Moment hierarchy for the spin-1/2 Heisenberg model on the J₁–J₂ triangular lattice, J = (1, 0.2)

Spins 1/2 sit on the infinite J₁–J₂ triangular lattice. Its 2D cell has one site (A), and A(1,0) is A shifted by (1,0) cells. Each cell's six bonds form two symmetry classes:
class 1, J₁ = 1: A–A(1,0), A–A(0,1), A–A(1,−1) (first neighbours, making a connected net)
class 2, J₂ = 0.2: A–A(1,1), A–A(2,−1), A–A(1,−2) (second neighbours, making separate nets)
H = Σ J Sᵢ·Sⱼ counts each bond once, with ħ = 1. Bound the ground-state energy per site, e.

Bounds and proved ranges are rounded outwards (lower ends down, upper ends up), and a tiny safety margin can shift even round values. Gaps and percentages come from the printed numbers.

Let c₁, c₂ be the means of ⟨S·S⟩ over each class. Then e = 3c₁ + 0.6 c₂. Squares give a first bound. Their four-spin terms cancel by S×S = iS, and an unbonded pair is given its extreme S·S.
Let S be A's spin, and L₁ the sum over A(1,0), A(−1,0), A(0,1), A(0,−1), A(1,−1), A(−1,1) and L₂ the sum over A(1,1), A(−1,−1), A(2,−1), A(−2,1), A(1,−2), A(−1,2). For U = −2.5 S − 0.5 L₁ + iS×L₁ and V = 1.2 + S·L₁,
  0 ≤ U†·U + V² = 6.1275 + 7.9 S·L₁ + L₁².
On average S·L₁ = 6c₁ and L₁² ≤ 6 + 12c₁ + 12c₂, so 59.4 c₁ + 12c₂ ≥ −12.1275.
Multiplying by 5/99 gives e ≥ −0.6125 + R, with the remainder R = −0.00607 c₂ (rounded away from zero). Since c₂ ≤ 1/4, R ≥ −0.00152. So e ≥ −0.6141.

Any state bounds e from above. These repeat a unit along the given cell vectors, perhaps with commuting or disjoint gates on top, so that interval arithmetic can evaluate them on the infinite lattice.
optimized unit | repeated by | e ≤
two unentangled spins | (1,0) (1,−2) | −0.3 + 10⁻⁶
two spins with 12 commuting gates exp(−iθSᶻSᶻ), one a bond, in local axes | (1,0) (1,−2) | −0.4591
one 16-site cluster | (3,2) (2,−4) | −0.4616
one 16-site cluster joined by three 4-site gates | (4,−4) (2,2) | −0.4868

The matrix ⟨P†Q⟩ over any list of operators is positive semidefinite in every state. A ground state averaged over symmetries keeps its energy, so entries can be equated under translations and 12 point operations, and many vanish or coincide by spin symmetries and time reversal. Optimizing over the remaining entries, or moments, is a semidefinite program, whose dual certificate is verified in interval arithmetic. The list is centred on A, with 1 included, and reach is the sum of an operator's sites' distances from the centre, in bonds. For example, with A, A(1,0), A(1,1) as sites 0 to 2, the matrix's real part, summed over components, includes
P \ Q | S₀ | S₁ | S₂ | iS₀×S₁ | iS₀×S₂
S₀ | 3/4 | c₁ | c₂ | −c₁ | −c₂
S₁ | c₁ | 3/4 | c₁ | c₁ | 0
S₂ | c₂ | c₁ | 3/4 | 0 | c₂
iS₀×S₁ | −c₁ | c₁ | 0 | 3/8 − (1/2)c₁ | (1/2)c₁
iS₀×S₂ | −c₂ | 0 | c₂ | (1/2)c₁ | 3/8 − (1/2)c₂

rung | operators added (how many) | moments | e ≥ | relative gap to −0.4868 | uncertified c₁, c₂ | seconds
1 | Sᵢ to reach 1 (13) | 6 | −0.9001 | 85% | −0.250, −0.250 | <0.1
2 | Sᵢ to reach 3 (91) | 36 | −0.9001 | 85% | −0.250, −0.250 | <0.1
3 | Sᵢ·Sⱼ on bonds to reach 4 (192) | 252 | −0.7226 | 48% | −0.214, −0.135 | 0.8
4 | Sᵢ×Sⱼ on bonds to reach 3 (114) | 474 | −0.5566 | 14% | −0.189, 0.015 | 2
5 | rank-2 SᵢSⱼ on bonds to reach 3 (114) | 474 | −0.5565 | 14% | −0.189, 0.015 | 1
6 | products of spins two steps apart to reach 2 (198) | 1188 | −0.5487 | 13% | −0.192, 0.044 | 5
7 | Sᵢ to reach 5 (241); Sᵢ·Sⱼ on bonds to reach 6 (450); Sᵢ×Sⱼ on bonds to reach 4 (192); rank-2 SᵢSⱼ on bonds to reach 6 (450) | 3835 | −0.5479 | 13% | −0.192, 0.046 | 87
Rank 2 is the symmetric traceless part of the tensor product, and pairs two steps apart get all three products. The levels of a triangular bipyramid require 7c₁ + 2c₂ ≥ −1.75, but rungs 1, 2 and 3 have −2.250, −2.250 and −1.768. Rung 4 has −1.293.

Starting from rung 6's −0.5487, each group of operators is either dropped or extended by one shell, and the extensions' gains were used to choose rung 7:
operators | e ≥ if dropped | next reach (how many) | moments | e ≥ if extended
Sᵢ | −0.5560 | 4 (157) | 1212 | −0.5481
Sᵢ·Sⱼ on bonds | −0.5487 | 5 (324) | 1558 | −0.5487
Sᵢ×Sⱼ on bonds | −0.5559 | 4 (192) | 1643 | −0.5486
rank-2 SᵢSⱼ on bonds | −0.5487 | 4 (192) | 1643 | −0.5487
products of spins two steps apart | −0.5565 | 3 (666) | 2728 | −0.5486
Dropping products of spins two steps apart costs most, 0.0078 or 13% of that rung's gap. Of the extensions that were run, that of Sᵢ gains most, 0.0006 or 0.97% of that rung's gap. Adding Sᵢ·Sⱼ on bonds gained 0.1775 at first, but none of that is lost by dropping them now.

Rung 7 raises the −0.6141 worked out above to −0.5479, with a separate certificate that isn't printed. So −0.5479 ≤ e ≤ −0.4868, which is 0.1868 to 0.2479 below the unentangled state's −0.3. Diagonalizing 18 sites with periods (5,−3) (1,3) gives an uncertified −0.5291. Minimizing and maximizing a mean under rung 6 and e ≤ −0.4868 bounds it too.
symmetry-averaged mean | rung 7, uncertified | best trial state | proved range
c₁ | −0.192 | −0.158 | −0.202 to −0.142
c₂ | 0.046 | −0.019 | −0.099 to 0.183
S·S on A–A(2,0) (2 steps) | 0.066 | not run | −0.082 to 0.220
S·S on A–A(2,1) (2 steps) | −0.025 | not run | −0.106 to 0.066
S·S on A–A(3,1) (3 steps) | 0.009 | not run | −0.159 to 0.242
S·S on A–A(4,0) (3 steps) | 0.016 | not run | ≥ −0.191
S·S on A–A(5,0) (4 steps) | −0.009 | not run | not run

At other values of J₂, rung 6 and a state with commuting gates, its repeating unit and angles chosen afresh for each row, give these bounds, beside the rung's uncertified means:
J₂ | e ≥ | e ≤ | relative gap | c₁ | c₂ | S·S on A–A(2,0)
−0.4 | −0.8298 | −0.7623 | 8.9% | −0.19 | 0.21 | −0.10
−0.2 | −0.7065 | −0.6286 | 12% | −0.20 | 0.19 | −0.08
0.4 | −0.5549 | −0.4883 | 14% | −0.16 | −0.06 | 0.16
0.6 | −0.6050 | −0.5355 | 13% | −0.14 | −0.11 | 0.18
1 | −0.7710 | −0.6652 | 16% | −0.10 | −0.16 | 0.15